Lower bounds from smaller clusters, for a biexciton with hole mass 5 and electron mass 1 in a plane

Four point charges move in a continuous plane, with H = Σ pᵢ²/2mᵢ + Σᵢ<ⱼ qᵢqⱼ/rᵢⱼ and ħ = 1. Particles 1 to 4 have charges +1, +1, −1, −1 and masses 5, 5, 1, 1. E is the bottom of the spectrum, at zero total momentum, with identical particles symmetric in space. Labels such as 13 name groups of particles. Bound E by splitting H.

Bounds are rounded outwards (lower ones down, upper ones up). Gaps, and percentages of them, come from the printed numbers.

If H is split into pieces, E is at least the sum of their ground energies. An attraction −g/r with kinetic energy νk²/2, where the momentum k is conjugate to the separation, has the ground energy −2g²/ν. An isolated pair has ν = 1/mᵢ + 1/mⱼ:
attracting pairs | g | ν | energy alone
13, 14, 23, 24 | 1 | 1.2 | −5/3

Drop the repulsions (12, 34) and divide each particle's kinetic energy equally among its attractions. Rounded down, the pairs get ν₁₃ = ν₁₄ = ν₂₃ = ν₂₄ = 0.6, so E ≥ −2[4 × 1/0.6] ≥ −13.334. Tuning the shares was found to gain under 1%.

At zero total momentum p₁ can be eliminated, and any combination Σcₙpₙ with cⱼ − cᵢ = 1 (and c₁ = 0) is conjugate to the separation of i and j. A semidefinite program picks
k₁₃ = 0.352p₂ + p₃ + 0.213p₄, ν₁₃ = 0.806
k₁₄ = 0.352p₂ + 0.213p₃ + p₄, ν₁₄ = 0.806
k₂₃ = −0.352p₂ + 0.648p₃ − 0.138p₄, ν₂₃ = 0.806
k₂₄ = −0.352p₂ − 0.138p₃ + 0.648p₄, ν₂₄ = 0.806
To three decimals, Σνk² is 0.399p₂² + 1.196p₃² + 1.196p₄² + 0.399p₂·p₃ + 0.399p₂·p₄ + 0.398p₃·p₄, and twice the kinetic energy is 0.4p₂² + 1.2p₃² + 1.2p₄² + 0.4p₂·p₃ + 0.4p₂·p₄ + 0.4p₃·p₄. Unrounded, the latter minus the former is positive semidefinite. So E ≥ −2[4 × 1/0.806] ≥ −9.926.

A triple can also keep part of a repulsion. Each takes a positive part of the kinetic form, which fixes its three ν (rounded here, with their shares of the isolated values; the rest of each is spent in triples that lack that pair). Its energy is at least inf (hφ)/φ for its Hamiltonian h and any φ > 0 (Barta). Here log φ is a polynomial of 255 terms in compactified distances, and Bernstein expansions verify the infimum. With optimized shares:
134 (and likewise 234): potential −0.39/r₁₃ − 0.39/r₁₄ + 0.5/r₃₄, with ν₁₃ = 0.3502 (29%), ν₁₄ = 0.3502 (29%), ν₃₄ = 0.1520 (7.6%). Its pair 13 alone would have −0.8686, and the triple is above −0.8858.
123 (and likewise 124): potential −0.61/r₁₃ − 0.61/r₂₃ + 0.5/r₁₂, with ν₁₃ = 0.7664 (64%), ν₂₃ = 0.7664 (64%), ν₁₂ = 0.0510 (13%). Its pair 13 alone would have −0.9710, and the triple is above −1.3956.
So E ≥ −2 × 0.8858 − 2 × 1.3956 ≥ −4.563.

From above, 200 correlated Gaussians give E ≤ −3.774, in ball arithmetic. Relative to that energy:
pieces | E ≥ | gap | seconds
pairs, equal shares | −13.334 | 253% | –
pairs, mixed momenta | −9.926 | 163% | 0.02
triples | −4.563 | 21% | 83
Thus −4.563 ≤ E ≤ −3.774, from the row for triples. Triples close 87% of the gap that pairs leave.

The rest is uncertified. The triples' own trial energies add up to −4.521, so up to about 5.3% of their gap comes from bounding them, and the rest from the splitting. With the repulsions dropped, the best triples would give about −9.30. In the Gaussian state the repulsion is 1.59 (12) and 1.53 (34), or 51% of the pairs' gap of 6.152. Each triple's mean in that state exceeds its bound. The last column is the loss, relative to |E|, of the best splitting without that triple and its copies.
triple | mean | excess, over all copies | loss without it
134 (×2) | −0.6175 | 0.5366 | 36%
123 (×2) | −1.2696 | 0.2520 | 67%

The relaxations' optimal ⟨1/r⟩, beside the Gaussian state's:
pairs | coupling | pairs' optimum | triples' optimum | Gaussians
12 | +1 | dropped | 1.5 | 1.59
13, 14, 23, 24 | −1 | 4.96 | 2.9 | 2.67
34 | +1 | dropped | 1.0 | 1.53